A bound from hypervirial identities for a quartic potential on the line

(a) A particle on the line has H = −d²/dx² + V with V = 2x⁴ − 4|x|³ + 4|x| (ħ²/2m = 1). E₀ is its lowest energy among odd states. Bound E₀ from below using only the relations between the moments of an eigenstate.
(b) As in (a), with V = 4x⁴ − 4|x|³ + 4|x|.
(c) As in (a), with V = 9x⁴ − 4|x|³ + 4|x|.

Bounds are rounded outwards (lower ones down, upper ones up). Gaps and percentages come from the rounded numbers as printed.

(a) Writing ψ = xf(|x|) makes f a radial function in 3 dimensions, with ∇²f = f″ + 2f′/x and weight x². Below, x stands for |x|.

In an eigenstate the commutator of H with xⁿ⁺¹ d/dx averages to zero. Eliminating f′² by the equation of motion leaves E⟨xⁿ⟩ = ⟨xⁿV + xⁿ⁺¹V′/(2n + 2)⟩ − (n(n − 1)/4)⟨xⁿ⁻²⟩. A combination of these reads E⟨w⟩ = ⟨wU⟩, and if its weight w(x) is positive then E ≥ inf U.

Here
  n = 1: E⟨x⟩ = ⟨4x⁵ − 7x⁴ + 5x²⟩
  n = 2: E⟨x²⟩ = ⟨10x⁶/3 − 6x⁵ + 14x³/3 − 1/2⟩
  n = 3: E⟨x³⟩ = ⟨3x⁷ − 11x⁶/2 + 9x⁴/2 − 3x/2⟩
The weight w = x³ − 4x² + 5x = x(x − 2)² + x gives wU = 3x⁷ − 113x⁶/6 + 44x⁵ − 61x⁴/2 − 56x³/3 + 25x² − 3x/2 + 2, and
  x(x² − 4x + 5)(U − 35/16) = 3x⁷ − 113x⁶/6 + 44x⁵ − 61x⁴/2 − 1001x³/48 + 135x²/4 − 199x/16 + 2 = (x − 13/12)²[(x − 1/4)²[(x − 5/2)²(3x + 13/6) + 2x² + 17x/72 + 8075/1944] + 3263x²/3888 + 74531x/62208] + (x − 5/6)² + 5099x/995328 + 1061/139968 ≥ 0
so E₀ ≥ 35/16 > 2.18.

Upper bound. The mean energy of any trial state is at least E₀. The state f = e^(−a²x²/2) has ⟨xⁿ⁺²⟩/⟨xⁿ⟩ = (n + 3)/(2a²) and ⟨x⟩ = 2/(√π·a), and kinetic energy 3a²/2. So ⟨H⟩ = 3a²/2 + 15/(2a⁴) − 16/(√π·a³) + 8/(√π·a), which has a minimum near a = 1.12, and a = 7/6 gives E₀ ≤ 49/24 + 9720/2401 − 3456/(343√π) + 48/(7√π) < 4.28.

So 2.18 ≤ E₀ ≤ 4.28, a gap of 51% of the height above the bottom of the well. Numerically (uncertified) E₀ ≈ 4.146. On the same scale the lower bound misses it by 47%, and the upper by 3.2%.

(b) Here
  n = 1: E⟨x⟩ = ⟨8x⁵ − 7x⁴ + 5x²⟩
  n = 2: E⟨x²⟩ = ⟨20x⁶/3 − 6x⁵ + 14x³/3 − 1/2⟩
  n = 3: E⟨x³⟩ = ⟨6x⁷ − 11x⁶/2 + 9x⁴/2 − 3x/2⟩
The weight w = x³ − 35x²/16 + 5x/4 = x(x − 35/32)² + 55x/1024 gives wU = 6x⁷ − 241x⁶/12 + 185x⁵/8 − 17x⁴/4 − 245x³/24 + 25x²/4 − 3x/2 + 35/32, and
  x(16x² − 35x + 20)(U − 4) = 96x⁷ − 964x⁶/3 + 370x⁵ − 68x⁴ − 682x³/3 + 240x² − 104x + 35/2 = (x − 1/2)²[(x − 1)²[(x − 2/3)²(96x + 284/3) + 374x/9 + 7/27] + 16(x − 131/192)² + 1583/2304] + (441/32)(x − 25/42)² ≥ 0
so E₀ ≥ 4.

Upper bound. The state f = e^(−a²x²/2) has ⟨xⁿ⁺²⟩/⟨xⁿ⟩ = (n + 3)/(2a²) and ⟨x⟩ = 2/(√π·a), and kinetic energy 3a²/2. So ⟨H⟩ = 3a²/2 + 15/a⁴ − 16/(√π·a³) + 8/(√π·a), which has a minimum near a = 1.50, and a = 3/2 gives E₀ ≤ 27/8 + 80/27 − 128/(27√π) + 16/(3√π) < 6.673.

So 4.000 ≤ E₀ ≤ 6.673, a gap of 40% of the height above the bottom of the well. Numerically (uncertified) E₀ ≈ 6.6206. On the same scale the lower bound misses it by 40%, and the upper by 0.79%.

(c) Here
  n = 1: E⟨x⟩ = ⟨18x⁵ − 7x⁴ + 5x²⟩
  n = 2: E⟨x²⟩ = ⟨15x⁶ − 6x⁵ + 14x³/3 − 1/2⟩
  n = 3: E⟨x³⟩ = ⟨27x⁷/2 − 11x⁶/2 + 9x⁴/2 − 3x/2⟩
The weight w = x³ − 7x²/4 + 4x/5 = x(x − 7/8)² + 11x/320 gives wU = 27x⁷/2 − 127x⁶/4 + 249x⁵/10 − 11x⁴/10 − 49x³/6 + 4x² − 3x/2 + 7/8, and
  x(20x² − 35x + 16)(U − 14/3) = 270x⁷ − 635x⁶ + 498x⁵ − 22x⁴ − 770x³/3 + 730x²/3 − 314x/3 + 35/2 = (x − 1/2)²[(x − 4/5)²[(x − 1/2)²(270x + 337) + 1347x/5 + 373/50] + 122x/15 + 7066/625] + 3x³/8 + 47x²/48 ≥ 0
so E₀ ≥ 14/3 > 4.66.

Upper bound. The state f = e^(−a²x²/2) has ⟨xⁿ⁺²⟩/⟨xⁿ⟩ = (n + 3)/(2a²) and ⟨x⟩ = 2/(√π·a), and kinetic energy 3a²/2. So ⟨H⟩ = 3a²/2 + 135/(4a⁴) − 16/(√π·a³) + 8/(√π·a), which has a minimum near a = 1.83, and a = 9/5 gives E₀ ≤ 243/50 + 3125/972 − 2000/(729√π) + 40/(9√π) < 9.04.

So 4.66 ≤ E₀ ≤ 9.04, a gap of 49% of the height above the bottom of the well. Numerically (uncertified) E₀ ≈ 8.959. On the same scale the lower bound misses it by 48%, and the upper by 0.90%.